An electron and a repulsive charge in a disc with a harmonic potential and a Neumann wall: Temple and Lehmann bounds

In effective atomic units, H = −½∇² + 1/r + 0.00125r² acts in the 2D continuum region r < 8, with ∂ψ/∂r = 0 at r = 8. States go as e^(imφ). Enclose E, the lowest level with m = −1. Levels are counted within that sector.

Bounds, including intermediate ones, are rounded outwards (lower ones down, upper ones up). Gaps and percentages come from the printed numbers.

If E < ρ ≤ E₂, the second level, then (H − E)(H − ρ) ≥ 0. That gives Temple's E ≥ ⟨H⟩ − variance/(ρ − ⟨H⟩) whenever ⟨H⟩ < ρ. Since 1/r + 0.00125r² ≥ 0.203, and the second level without it is at least 0.222, E₂ ≥ 0.4250. Rounding down, take ρ = 0.42.

Put r = 8x and write the radial function as r f(x). On 0 < x < 1,
  Hf = [−25x f″ − 75f′ + (400 + 256x³)f]/(3200x).
The measure is x³ dx, and f needs f′(1) = −f(1). The first three basis functions are
  f₁ = 2 − x,  Hf₁ = (35/128)/x − 1/8 + (4/25)x² − (2/25)x³
  f₂ = 3x − 2x²,  Hf₂ = −(9/128)/x + 1/2 − (1/4)x + (6/25)x³ − (4/25)x⁴
  f₃ = 4x² − 3x³,  Hf₃ = −1/4 + (109/128)x − (3/8)x² + (8/25)x⁴ − (6/25)x⁵
i, j | ⟨fᵢ, fⱼ⟩ | ⟨fᵢ, Hfⱼ⟩ | ⟨Hfᵢ, Hfⱼ⟩
1, 1 | 11/30 | 8427/89600 | ≈0.0258981899
1, 2 | 67/210 | 63479/806400 | ≈0.0193690740
2, 2 | 2/7 | 94733/1344000 | ≈0.0174155570
1, 3 | 47/168 | 135839/2016000 | ≈0.0157584437
2, 3 | 43/168 | 155601/2464000 | ≈0.0156096990
3, 3 | 7/30 | 247957/4224000 | ≈0.0151275773

Alone, f₁ has ⟨H⟩ = 25281/98560 ≈ 0.2565 and variance 0.004837. Subtracting 0.004837/0.1635 ≈ 0.0296 gives E ≥ 0.2269.
The 2×2 secular equation ε² − 0.837028ε + 0.145634 ≈ 0 has roots 0.24671 and 0.59033 (rounded up), so E ≤ 0.24671. Lehmann's vector, which maximizes the Temple bound, is near
  f = f₁ + 8f₂ = 2 + 23x − 16x²,
  Hf = −(37/128)/x + 31/8 − 2x + (4/25)x² + (46/25)x³ − (32/25)x⁴,
with ⟨H⟩ ≈ 0.246858 and variance 1.120e-4. Subtracting 1.120e-4/0.1731 ≈ 0.000647 gives E ≥ 0.246211.
The 3×3 secular equation ε³ − 1.87944ε² + 0.984476ε − 0.143500 ≈ 0 has roots 0.24670, 0.52520 and 1.1076 (rounded up), so E ≤ 0.24670. Lehmann's vector is near
  f = f₁ + 14f₂ + f₃ = 2 + 41x − 24x² − 3x³,
  Hf = −(91/128)/x + 53/8 − (339/128)x − (43/200)x² + (82/25)x³ − (48/25)x⁴ − (6/25)x⁵,
with ⟨H⟩ ≈ 0.2467265 and variance 7.915e-5. Subtracting 7.915e-5/0.1733 ≈ 0.0004567 gives E ≥ 0.246269.

More polynomials close the gap, which is given relative to Δ = E₂ − E ≈ 0.276:
functions | Ritz upper | Temple with Ritz's vector | Lehmann lower | gap/Δ | seconds
1 | 0.257 | 0.226 | 0.226 | 0.11 | 0.001
2 | 0.24671 | 0.24615 | 0.24627 | 0.0016 | 0.002
3 | 0.24670 | 0.24610 | 0.24627 | 0.0016 | 0.004
4 | 0.2466396 | 0.2466335 | 0.2466356 | 1.4e-5 | 0.004
6 | 0.246639335 | 0.246639316 | 0.246639323 | 4.3e-8 | 0.008

The lower bound that each floor gives, with three functions (the last is min Hψ/ψ for a polynomial with one node):
floor | ρ | Lehmann
potential's minimum | 0.425 | 0.246286
local energy | 0.522 | 0.246482
At ρ = 0.42, raising the lower bound from 0.24627 to 0.246639323 closes 86% of the 3-function gap.

The sector's lowest level of H + g/r is concave in g, with slope ⟨1/r⟩. Local-energy bounds put it above 0.26282 at g = 0.1, above 0.23032 at g = −0.1 and below 0.24664 at g = 0. The two chords give 0.1618 ≤ ⟨1/r⟩ ≤ 0.1632.